Quantum energy of scalar vibrations on a three-dimensional net with coordination 6 and 8 at T = 1/4

The infinite net has sites A and B in each cell (r₁,r₂,r₃). The bonds are A–A(1,0,0), A–B, A–B(−1,0,0), A–B(0,−1,0), A–B(0,0,−1), A–B(−1,−1,0), A–B(−1,0,−1) and their translates, where a bare letter means cell 0. Each site has one displacement u, with mass 1. Bonds have energy ½κ(u − u′)², with κ = 1 on every bond. With ħ and Boltzmann's constant 1, bound W, the excess of the quantum over the classical mean energy per mode.

Bounds are rounded outwards (lower ones down, upper ones up), and the gaps between them come from the printed numbers.

W is the mean of g = T(y coth y − 1), y = 2√x, over the eigenvalues x = ω² of D, the matrix of force constants. As a sum of 2Tx/(x + ν²) over Matsubara frequencies ν, g(x) has derivatives of alternating sign. The absolute entries of D map the site weights (4, 3) to (58, 42), at most 29/2 times as much, so x ≤ 29/2.

Summing the squares in a row of Dᵏ gives the diagonal of D²ᵏ.
At A, D²: 8² + 8×1² = 72; D⁴: 72² + 8×13² + 6×2² + 20×1² = 6580; D⁶: 680² + 6×143² + 2×141² + 6×40² + 14×18² + 6×16² + 6×6² + 12×3² + 18×2² + 20×1² = 640944.
At B, D²: 6² + 6×1² = 42; D⁴: 42² + 6×13² + 2×3² + 6×2² + 18×1² = 2838; D⁶: 330² + 6×143² + 2×54² + 6×38² + 12×18² + 6×16² + 6×6² + 14×3² + 6×2² + 30×1² = 251910.

For k = 0, 1, …, the moments mₖ = ⟨xᵏ⟩ begin 1, 7, 57, 505, 4709, 45357, 446427, 4462059. The means of (29/2 − x)xᵏ begin 15/2, 89/2, 643/2, 5227/2, 45847/2, 422499/2.

A Gauss, Radau or Lobatto rule replaces the spectrum by a few weighted nodes with the same moments up to order K, fixing none, one or both ends of x's range as nodes. The others are the roots of a polynomial that is orthogonal under the weight which vanishes at those ends. The rule integrates a Hermite interpolant of g, whose remainder has one sign, so rules with a node at 0 give lower bounds and the others upper bounds.
K = 1: Lobatto gives (15/29) g(0) + (14/29) g(29/2), so W ≥ 0.798.
   Gauss gives g(7), so W ≤ 1.073.
K = 2: Radau gives (8/57) g(0) + (49/57) g(57/7), so W ≥ 1.011.
   Radau gives (225/257) g(89/15) + (32/257) g(29/2) ≈ 0.848 + 0.206, so W ≤ 1.054.
K = 3: Lobatto gives 0.092455 g(0) + 0.84662 g(643/89) + 0.060924 g(29/2) ≈ 0 + 0.92620 + 0.10076, so W ≥ 1.026.
   Gauss, from the roots of 4x² − 53x + 143, gives 0.4343 g((53 − √521)/8) + 0.5657 g((53 + √521)/8) ≈ 0.314 + 0.729, so W ≤ 1.043.
K = 4: Radau, from the roots of 143x² − 2089x + 6694, gives (111/3347) g(0) + 0.4955 g(4.747) + 0.4713 g(9.862) ≈ 0 + 0.4161 + 0.6222, so W ≥ 1.0383.
   Radau, from the roots of 862x² − 10589x + 25877, gives 0.3621 g(3.366) + 0.6213 g(8.918) + 0.01658 g(29/2) ≈ 0.2421 + 0.7724 + 0.0274, so W ≤ 1.0419.
K = 5: Lobatto, from the roots of 25877x² − 359711x + 1079046, gives 0.02590 g(0) + 0.4484 g(4.380) + 0.519453 g(9.52120) + 0.006224 g(29/2) ≈ 0 + 0.35733 + 0.67157 + 0.01029, so W ≥ 1.0391.
   Gauss, from the roots of 111x³ − 2033x² + 10648x − 14710, gives 0.15816 g(2.1827) + 0.453464 g(5.9807) + 0.388374 g(10.152) ≈ 0.07793 + 0.44118 + 0.52163, so W ≤ 1.0408.
K = 6: Radau, from the roots of 14710x³ − 305167x² + 1933331x − 3622846, gives 0.01532 g(0) + 0.276690 g(3.39753) + 0.378478 g(7.01596) + 0.3295134 g(10.33206) ≈ 0 + 0.186151 + 0.406655 + 0.447210, so W ≥ 1.04001.
   Radau, from the roots of 405161x³ − 6989667x² + 33571946x − 40754924, gives 0.11841 g(1.8503) + 0.44474 g(5.4789) + 0.434755 g(9.92237) + 0.0020978 g(29/2) ≈ 0.05163 + 0.40941 + 0.57605 + 0.00347, so W ≤ 1.04056.

Gaps are relative to the last row's midpoint, W ≈ 1.04, and some odd K are skipped.
K | W ≥ | W ≤ | gap/W
6 | 1.04001 | 1.04056 | 0.053%
7 | 1.04017 | 1.04042 | 0.024%
8 | 1.040297 | 1.040385 | 0.0085%
10 | 1.040334 | 1.040349 | 0.0014%
12 | 1.0403410 | 1.0403435 | 0.00024%
13 | 1.04034149 | 1.04034250 | 9.7×10⁻⁵%
These rules and 16 exact moments took 0.09 s. The Wigner–Kirkwood series begins 7/3 − 76/15 + 3232/189 − 301376/4725 ≈ −49.42, with growing terms. At K = 8, knowing only x ≤ 29 gives W ≤ 1.040399, and having no ceiling W ≤ 1.040413, which multiply the gap by 1.2 and 1.3.

Taking diagonal elements on B alone, with moments 1, 6, 42, 330, 2838, 26106, …, bounds its kinetic energy per coordinate: 0.59881251 ≤ ⟨p²/2m⟩ ≤ 0.59881303, where classically it is 1/8.